TM gap above band 3 of a hexagonal photonic crystal of round rods, with plane group p3

Light in the plane of an infinite crystal obeys −∇²E = (2πν)² εE, for the field perpendicular to the plane, where ν is 1 over the vacuum wavelength. The cell is spanned by two unit vectors 120° apart. With centres in fractional coordinates, ε = 4 in discs of radius 0.13 centred at (0.1, 0.4), (0.3, 0.9) and (0.6, 0.7); and ε = 1 elsewhere. Bound max ν₃(k) and min ν₄(k) over the Brillouin zone.

Bounds, including that on |k|, are rounded outwards (lower ones down, upper ones up). So are the percentages that bound gap/midgap, which come from the printed bounds on ν.

Wave vectors are listed in the reciprocal basis, so exp(2πi G·r) is periodic for integers G = (h, j), and |G|² = (4/3)[h² + hj + j²]. The discs fill f = 3×π×0.13²/(√3/2) ≈ 0.1839 of the cell. So ε has mean 1.552 and Fourier coefficients 3 × f F S, where F = 2J₁(x)/x at x = 2π|G| × radius, and S is the mean of exp(−2πi G·r) over the centres. These are the first few, with each entry calculated from unrounded values:

G | G² | x | F | S | coefficient
(1, 0) | 4/3 | 0.94 | 0.893 | −0.103 − 0.317i | −0.051 − 0.156i
(1, 1) | 4 | 1.63 | 0.702 | −0.333 − 0.634i | −0.129 − 0.245i
(2, 0) | 16/3 | 1.89 | 0.616 | −0.064 − 0.438i | −0.022 − 0.149i
(1, 2) | 28/3 | 2.50 | 0.399 | 0.873 | 0.192
(2, 1) | 28/3 | 2.50 | 0.399 | −0.333 + 0.392i | −0.073 + 0.086i
(3, 0) | 12 | 2.83 | 0.283 | 0.270 + 0.196i | 0.042 + 0.031i
(2, 2) | 16 | 3.27 | 0.143 | −0.206 | −0.016

Write [g] for a function's matrix in the kept plane waves. Ritz's method, with [ε], gives upper bounds. By Cauchy–Schwarz, multiplication by a positive g is at least the operator that is [1/g]⁻¹ on those waves and 0 on the rest. Apply that to g = c − ε, with a constant c > 4. The omitted waves then decouple and see ε = c. So replacing [ε] by c − [1/g]⁻¹ gives lower bounds, so long as each omitted wave has |k + G|² ≥ cν².

Symmetry and time reversal leave 1/6 of the zone, a triangle with corners Γ = (0, 0), K′ = (2/3, −1/3) and K = (1/3, 1/3). There |k| ≤ 0.667, so c = (least omitted |G| − 0.667)²/1.04², rounded down, serves up to ν = 1.04. Where a coarse search puts the edges:

waves | next G² | c | ν₃ at Γ | ν₄ at M = (1/2, 0) | time
13 | 16/3 | 2.49 | ≤ 0.765, no lower bound | ≤ 0.904, no lower bound | 4 ms
43 | 52/3 | 11.3 | [0.7348, 0.7441] | [0.882, 0.894] | 11 ms
121 | 48 | 36.2 | [0.7418, 0.7435] | [0.8896, 0.8911] | 55 ms
349 | 388/3 | 105 | [0.74294, 0.74324] | [0.89057, 0.89085] | 0.8 s

With 349 waves, the symmetry points and corners have:

k | vacuum ν² | ν₃ | ν₄
Γ | 0, 4/3 (×6) | [0.742, 0.744] | [0.953, 0.954]
M = (1/2, 0) | 1/3 (×2), 1 (×2) | [0.698, 0.699] | [0.890, 0.891]
K′ | 4/9 (×3), 16/9 (×3) | [0.556, 0.558] | [0.976, 0.977]

The quadratic form is convex in k. So on a triangle, the top Ritz value in the centre's three lowest states is greatest at a corner, and bounds ν₃ from above. Five triangles give ν₃ ≤ 0.7896:

corners | its ν there
Γ, (1/3, −1/6), (1/6, 1/6) | 0.7896, 0.7326, 0.7326
(1/6, 1/6), (1/3, −1/6), (1/3, 1/12) | 0.7109, 0.7521, 0.6977
(1/6, 1/6), (1/3, 1/12), K | 0.6927, 0.7000, 0.5656
(1/3, −1/6), (1/2, 0), K | 0.7848, 0.7070, 0.6446
(1/3, −1/6), K′, (1/2, 0) | 0.6956, 0.5687, 0.7393

For ν₄, take the lower-bound form, replace it by its tangent in k at the centre, and add a large penalty, of rank three, on its own three lowest states there. The least eigenvalue is then at most ν₄², and concave in k, so it's least at a corner. Five triangles give ν₄ ≥ 0.8434:

corners | its ν there
Γ, (1/3, −1/6), K | 0.8881, 0.8685, 0.8507
(1/3, −1/6), (1/2, −1/4), (1/2, 0) | 0.9362, 0.9507, 0.8478
(1/3, −1/6), (1/2, 0), K | 0.8434, 0.8787, 0.9033
(1/2, −1/4), (7/12, −1/6), (1/2, 0) | 0.9470, 0.9336, 0.8557
(1/2, −1/4), K′, (7/12, −1/6) | 0.9548, 0.9721, 0.9299

Now bisect the worst cell repeatedly, each half keeping its parent's bound if that is better.

triangles | max ν₃ ≤ | min ν₄ ≥ | gap/midgap ≥ | time
1 + 1 | 0.8558 | 0.8126 | not proved | 0.3 s
5 + 5 | 0.7896 | 0.8434 | 6.5% | 2.0 s
20 + 20 | 0.7438 | 0.8846 | 17.2% | 8.6 s
80 + 80 | 0.7433 | 0.8905 | 18.0% | 34 s

So 0.7433 < ν < 0.8905 has no TM mode. Conversely ν₃ ≥ 0.74294 at Γ and ν₄ ≤ 0.89085 at M = (1/2, 0), which encloses both edges and limits the ratio to 18.2%. Before rounding, the cutoff's uncertainty in those two levels makes up nearly all of the enclosures' combined width. Those two Ritz states hold 82% and 27% of their electric energy where ε = 4.

TE modes fill this gap: band 3 runs from below 0.608 at K′ to above 0.989 at Γ.

With 151 waves and other sizes:

radius | max ν₃ | min ν₄
0.115 | [0.778, 0.782] | [0.915, 0.918]
0.125 | [0.753, 0.756] | [0.898, 0.901]
0.135 | [0.730, 0.733] | [0.879, 0.882]
0.145 | [0.710, 0.712] | [0.857, 0.860]

Raising ε anywhere lowers every frequency, so 0.782 < ν < 0.857 stays free of TM modes even if each radius errs independently by up to 0.015.